Magnetization curves of an Ising model on the two-sublattice honeycomb lattice, with J₁, J₂, J₂′ and J₄

The infinite two-sublattice honeycomb lattice consists of the integer points (x, y) with x − y ≡ 1 (type A) or 2 (type B) mod 3, with metric R² = x² + xy + y². Each site has a spin σ = ±1, and H = Σ J σᵢσⱼ, counting each pair once, with couplings labelled by symmetry class.

class | R² | example | pairs per site
1 | 1 | (1,0) to (0,1), A–B | 3/2
2 | 3 | (1,0) to (0,2), A–A | 3/2
2′ | 3 | (2,0) to (0,1), B–B | 3/2
4 | 7 | (−2,0) to (0,1), A–B | 3

Bound the least energy per site E₀ at each magnetization M from 0 to 1, for (J₁, J₂, J₂′, J₄) = (3, −2, 2, 1), (12, 2, 5, 3), (6, 3, 2, 2), (10, 3, 1, 1) and (3, 1, 1, −1).

With spatial averages M = ⟨σ⟩ and C = ⟨σᵢσⱼ⟩, the energy per site is E = (3/2)J₁C₁ + (3/2)J₂C₂ + (3/2)J₂′C₂′ + 3J₄C₄. An inequality that holds in every state of a small cluster can be averaged over all the cluster's symmetry images. That makes it a linear constraint on these moments in any configuration, periodic or not. Below, a, b, c, … are the values on a cluster's sites, in order, and brackets give the classes of their pairs. Coexisting domains of two structures attain the chord between their points (M, E). Kanamori's method proves a chord to be E₀ by writing E minus the chord as a sum of nonnegative terms. Overall M = (M_A + M_B)/2.

For (3, −2, 2, 1), E = (9/2)C₁ − 3C₂ + 3C₂′ + 3C₄. A search of periodic cells suggests these structures, with moments (M_A, M_B, C₁, C₂, C₂′, C₄):
I: σ = +1 on type A and σ = −1 on type B; (1, −1, −1, 1, 1, −1); M = 0, E = −15/2
II: σ = −1 only at (2,0), (0,1), with periods (3,0), (0,3) (6-site √3×√3 cell); (1, −1/3, −1/3, 1, −1/3, −1/3); M = 1/3, E = −13/2
III: σ = −1 only at (0,1), with periods (3,0), (0,3) (6-site √3×√3 cell); (1, 1/3, 1/3, 1, −1/3, 1/3); M = 2/3, E = −3/2
IV: σ = +1 everywhere; (1, 1, 1, 1, 1, 1); M = 1, E = 15/2

On the pair a (1,0), b (0,1) [types AB; in class 1], L₁ = ⟨(1−a)(1−b)⟩ = 1 − M_A − M_B + C₁ ≥ 0.
On the triangle a (2,0), b (0,1), c (1,3) [types BBA; ab in class 2′; ac, bc in 4], ⟨(a+b+c)²⟩ = 3 + 2C₂′ + 4C₄ ≥ 1, as the sum is odd, so L₂ = 1 + C₂′ + 2C₄ ≥ 0.
On (0,−1), (1,0), (2,0) [types AAB; bc in 1; ab in 2; ac in 4], (b+c−a)² ≥ 1 gives L₃ = 1 + C₁ − C₂ − C₄ ≥ 0.
Chord I–II is exact, as E − (3M − 15/2) = (3/2)L₁ + 3L₂ + 3L₃ ≥ 0.
On (−2,0), (0,1) [types AB; in class 4], L₄ = ⟨(1−a)(1−b)⟩ = 1 − M_A − M_B + C₄ ≥ 0.
On (1,−1), (2,0), (0,1) [types BBB; all pairs in class 2′], (a+b+c)² ≥ 1 gives L₅ = 1 + 3C₂′ ≥ 0.
Chord II–III is exact, as E − (15M − 23/2) = (9/2)L₁ + 3L₄ + L₅ + 3(1 − C₂) ≥ 0.
On (2,0), (0,1) [types BB; in class 2′], L₆ = ⟨(1−a)(1−b)⟩ = 1 − 2M_B + C₂′ ≥ 0.
Chord III–IV is exact, as E − (27M − 39/2) = (9/2)L₁ + 3L₄ + 3L₆ + 6(1 − M_A) + 3(1 − C₂) ≥ 0.

So in a field, with energy E − hM, M = 0 for 0 < h < 3, M = 1/3 for 3 < h < 15, M = 2/3 for 15 < h < 27 and M = 1 for h > 27. A linear program at fixed M also bounds E₀, starting from the range that the one-site moments leave each term alone (Fréchet's inequalities). The table gives its bound at the M of I, II and III as larger clusters are admitted, and the worst gap there, relative to the 15/2 by which I beats a random arrangement with the same M, which has E = 0.

M | 0 | 1/3 | 2/3 | gap
each term alone (Fréchet) | −27/2 | −17/2 | −3/2 | 80%
plus L on ≤ 3 sites | −15/2 | −13/2 | −3/2 | 0

For (12, 2, 5, 3), E = 18C₁ + 3C₂ + (15/2)C₂′ + 9C₄. The candidates are:
I: M = 0, E = −33/2
II: M = 1/3, E = −17/2
V: σ = −1 only at (1,0), (1,2), with periods (2,2), (−2,4) (8-site 2×2 cell); (1/2, 1/2, 0, 0, 0, 0); M = 1/2, E = 0
III: M = 2/3, E = 19/2
IV: M = 1, E = 75/2

On the parallelogram a (1,0), b (2,0), c (−1,1), d (0,1) [types ABAB; ab, ad, cd in 1; ac in 2; bd in 2′; bc in 4], ⟨(a+b+c+d−1)²⟩ = 5 − 4M_A − 4M_B + 6C₁ + 2C₂ + 2C₂′ + 2C₄ ≥ 1, so L₇ = 2 − 2M_A − 2M_B + 3C₁ + C₂ + C₂′ + C₄ ≥ 0.
Chord I–II is exact, as E − (24M − 33/2) = (3/2)L₂ + 6L₇ + 3(1 − C₂) ≥ 0.
On (1,0), (0,2) [types AA; in class 2], L₈ = ⟨(1−a)(1−b)⟩ = 1 − 2M_A + C₂ ≥ 0.
On the centred triangle a (1,−1), b (1,0), c (2,0), d (0,1) [types BABB; ab, bc, bd in 1; ac, ad, cd in 2′], ⟨(a+b+c+d−1)²⟩ = 5 − 2M_A − 6M_B + 6C₁ + 6C₂′ ≥ 1, so L₉ = 2 − M_A − 3M_B + 3C₁ + 3C₂′ ≥ 0.
Chord II–V is exact, as E − (51M − 51/2) = 9L₁ + (33/4)L₄ + (3/4)L₇ + (9/4)L₈ + (9/4)L₉ ≥ 0.
Chord V–III is exact, as E − (57M − 57/2) = (45/4)L₁ + 9L₄ + (3/4)L₆ + 3L₈ + (9/4)L₉ ≥ 0.
Chord III–IV is exact, as E − (84M − 93/2) = 18L₁ + 9L₄ + (15/2)L₆ + 3L₈ + 9(1 − M_A) ≥ 0.
So M = 0 for 0 < h < 24, M = 1/3 for 24 < h < 51, M = 1/2 for 51 < h < 57, M = 2/3 for 57 < h < 84 and M = 1 for h > 84. At M = 0 the linear program's bound, with Fréchet's inequalities always kept, drops from −33/2 to −37/2 without L₂ and −49/2 without L₇. No other single L matters there.

For (6, 3, 2, 2), E = 9C₁ + (9/2)C₂ + 3C₂′ + 6C₄. The candidates are:
I: M = 0, E = −15/2
VI: σ = −1 only at (1,0), (0,2), with periods (3,0), (0,3) (6-site √3×√3 cell); (−1/3, 1, −1/3, −1/3, 1, −1/3); M = 1/3, E = −7/2
V: M = 1/2, E = 0
VII: σ = −1 only at (1,0), with periods (3,0), (0,3) (6-site √3×√3 cell); (1/3, 1, 1/3, −1/3, 1, 1/3); M = 2/3, E = 13/2
IV: M = 1, E = 45/2

On (1,0), (3,1), (0,2) [types ABA; ac in 2; ab, bc in 4], (a+b+c)² ≥ 1 gives L₁₀ = 1 + C₂ + 2C₄ ≥ 0.
Chord I–VI is exact, as E − (12M − 15/2) = 3L₇ + (3/2)L₁₀ ≥ 0.
On the centred triangle a (1,0), b (−1,1), c (0,1), d (0,2) [types AABA; ac, bc, cd in 1; ab, ad, bd in 2], ⟨(a+b+c+d−1)²⟩ = 5 − 6M_A − 2M_B + 6C₁ + 6C₂ ≥ 1, so L₁₁ = 2 − 3M_A − M_B + 3C₁ + 3C₂ ≥ 0.
Chord VI–V is exact, as E − (21M − 21/2) = (15/4)L₄ + (3/4)L₆ + (9/4)L₇ + (3/4)L₁₁ ≥ 0.
Chord V–VII is exact, as E − (39M − 39/2) = (27/4)L₁ + 6L₄ + 3L₆ + (9/4)L₈ + (3/4)L₁₁ ≥ 0.
Chord VII–IV is exact, as E − (48M − 51/2) = 9L₁ + 6L₄ + 3L₆ + (9/2)L₈ + 3(1 − M_B) ≥ 0.
So M = 0 for 0 < h < 12, M = 1/3 for 12 < h < 21, M = 1/2 for 21 < h < 39, M = 2/3 for 39 < h < 48 and M = 1 for h > 48. At M = 0 the linear program's bound drops from −15/2 to −21/2 without L₇ and −19/2 without L₁₀. No other single L matters there.

For (10, 3, 1, 1), E = 15C₁ + (9/2)C₂ + (3/2)C₂′ + 3C₄. The candidates are:
I: M = 0, E = −12
VI: M = 1/3, E = −6
VII: M = 2/3, E = 6
IV: M = 1, E = 24

On (−1,0), (0,1), (0,2) [types BBA; bc in 1; ab in 2′; ac in 4], (b+c−a)² ≥ 1 gives L₁₂ = 1 + C₁ − C₂′ − C₄ ≥ 0.
Chord I–VI is exact, as E − (18M − 12) = (9/2)L₇ + (3/2)L₁₂ + (3/2)(1 − C₂′) ≥ 0.
Chord VI–VII is exact, as E − (36M − 18) = (21/2)L₁ + 3L₄ + (3/2)L₆ + (3/2)L₁₁ ≥ 0.
Chord VII–IV is exact, as E − (54M − 30) = 15L₁ + 3L₄ + (3/2)L₆ + (9/2)L₈ + 6(1 − M_B) ≥ 0.
So M = 0 for 0 < h < 18, M = 1/3 for 18 < h < 36, M = 2/3 for 36 < h < 54 and M = 1 for h > 54. At M = 0 the linear program's bound drops from −12 to −46/3 without L₇ and −27/2 without L₁₂. No other single L matters there.

For (3, 1, 1, −1), E = (9/2)C₁ + (3/2)C₂ + (3/2)C₂′ − 3C₄. The candidates are:
VIII: σ = −1 only where 4x − y ≡ 1, 2, 4, 8, 11, 14, 16 mod 21 (14-site √7×√7 cell); (1/7, −1/7, −3/7, −1/7, −1/7, 3/7); M = 0, E = −51/14
IX: σ = −1 only where x − y ≡ 1, 5 mod 9 (6-site cell); (1/3, 1/3, −1/3, 1/9, 1/9, 5/9); M = 1/3, E = −17/6
X: σ = −1 only where 4x − y ≡ 1, 8 mod 18 (12-site cell); (2/3, 2/3, 1/3, 1/3, 1/3, 2/3); M = 2/3, E = 1/2
IV: M = 1, E = 9/2

On the sites of L₂, (a+b−c)² ≥ 1 gives L₁₃ = 1 + C₂′ − 2C₄ ≥ 0.
On the sites of L₁₀, (a−b+c)² ≥ 1 gives L₁₄ = 1 + C₂ − 2C₄ ≥ 0.
On a (0,−1), b (1,−1), c (−1,0), d (1,0), e (2,0), f (−1,1), g (0,1), k (0,2) [types ABBABABA], add these lines, whose means follow the arrows:
  −2(a + d + f) → −6M_A
  −2(b + c + g) → −6M_B
  5bd + 3de + 2(ab + ac + cf + dg + fg) → 18C₁
  3fk + 2(ad + af) − df − 3dk → 3C₂
  3be + 2(bc + bg + cg) → 9C₂′
  −3(bk + ef) → −6C₄
  2(ag + cd) − bf − 3ek → 0, in a further class 3, with R² = 4
Over 2⁸ states the least sum is −12, so L₁₅ = 4 − 2M_A − 2M_B + 6C₁ + C₂ + 3C₂′ − 2C₄ ≥ 0.
On the sites of L₁₅, add:
  −(a + d + f) → −3M_A
  −(b + c + g) → −3M_B
  6gk + 4(ab + ac + fg) + bd + cf + dg → 21C₁
  4af + 3fk + ad + df → 9C₂
  4bc − 2(bg + cg) − 3eg → −3C₂′
  −3(ae + bk + ck + ef) → −12C₄
  ag + bf + cd − 3ek → 0, in class 3
Over 2⁸ states the least sum is −15, so L₁₆ = 5 − M_A − M_B + 7C₁ + 3C₂ − C₂′ − 4C₄ ≥ 0.
Chord VIII–IX is exact, as E − ((17/7)M − 51/14) = (3/14)L₁₃ + (5/14)L₁₄ + (1/2)L₁₅ + (3/14)L₁₆ ≥ 0.
On the sites of L₁₅, add:
  −3d − 6f − 9a → −18M_A
  3e − 3g − 6(b + c) → −12M_B
  4(ab + ac) + bd + cf + dg + fg → 12C₁
  4af + 3fk + ad + df → 9C₂
  4bc + bg + cg → 6C₂′
  −3(ae + bk + ck + ef) → −12C₄
  ag + bf + cd − 3ek → 0, in class 3
Over 2⁸ states the least sum is −19, so L₁₇ = 19 − 18M_A − 12M_B + 12C₁ + 9C₂ + 6C₂′ − 12C₄ ≥ 0.
On the sites of L₁₅, add:
  3k − 3d − 6(a + f) → −12M_A
  −3g − 6b − 9c → −18M_B
  4(ac + cf) + ab + bd + dg + fg → 12C₁
  4af + ad + df → 6C₂
  4bc + 3be + bg + cg → 9C₂′
  −3(ae + bk + ck + ef) → −12C₄
  ag + bf + cd − 3ek → 0, in class 3
Over 2⁸ states the least sum is −19, so L₁₈ = 19 − 12M_A − 18M_B + 12C₁ + 6C₂ + 9C₂′ − 12C₄ ≥ 0.
Chord IX–X is exact, as E − (10M − 37/6) = (5/2)L₁ + (1/4)L₁₃ + (1/4)L₁₄ + (1/12)L₁₇ + (1/12)L₁₈ ≥ 0.
Chord X–IV is exact, as E − (12M − 15/2) = (9/2)L₁ + (3/4)L₆ + (3/4)L₈ + (3/4)L₁₃ + (3/4)L₁₄ ≥ 0.
So M = 0 for 0 < h < 17/7, M = 1/3 for 17/7 < h < 10, M = 2/3 for 10 < h < 12 and M = 1 for h > 12. At M = 0 the linear program's bound drops from −51/14 to −213/58 without L₁₃, −37/10 without L₁₄, −293/74 without L₁₅ and −23/6 without L₁₆. No other single L matters there.

The searches whose results were kept took 0.6 s.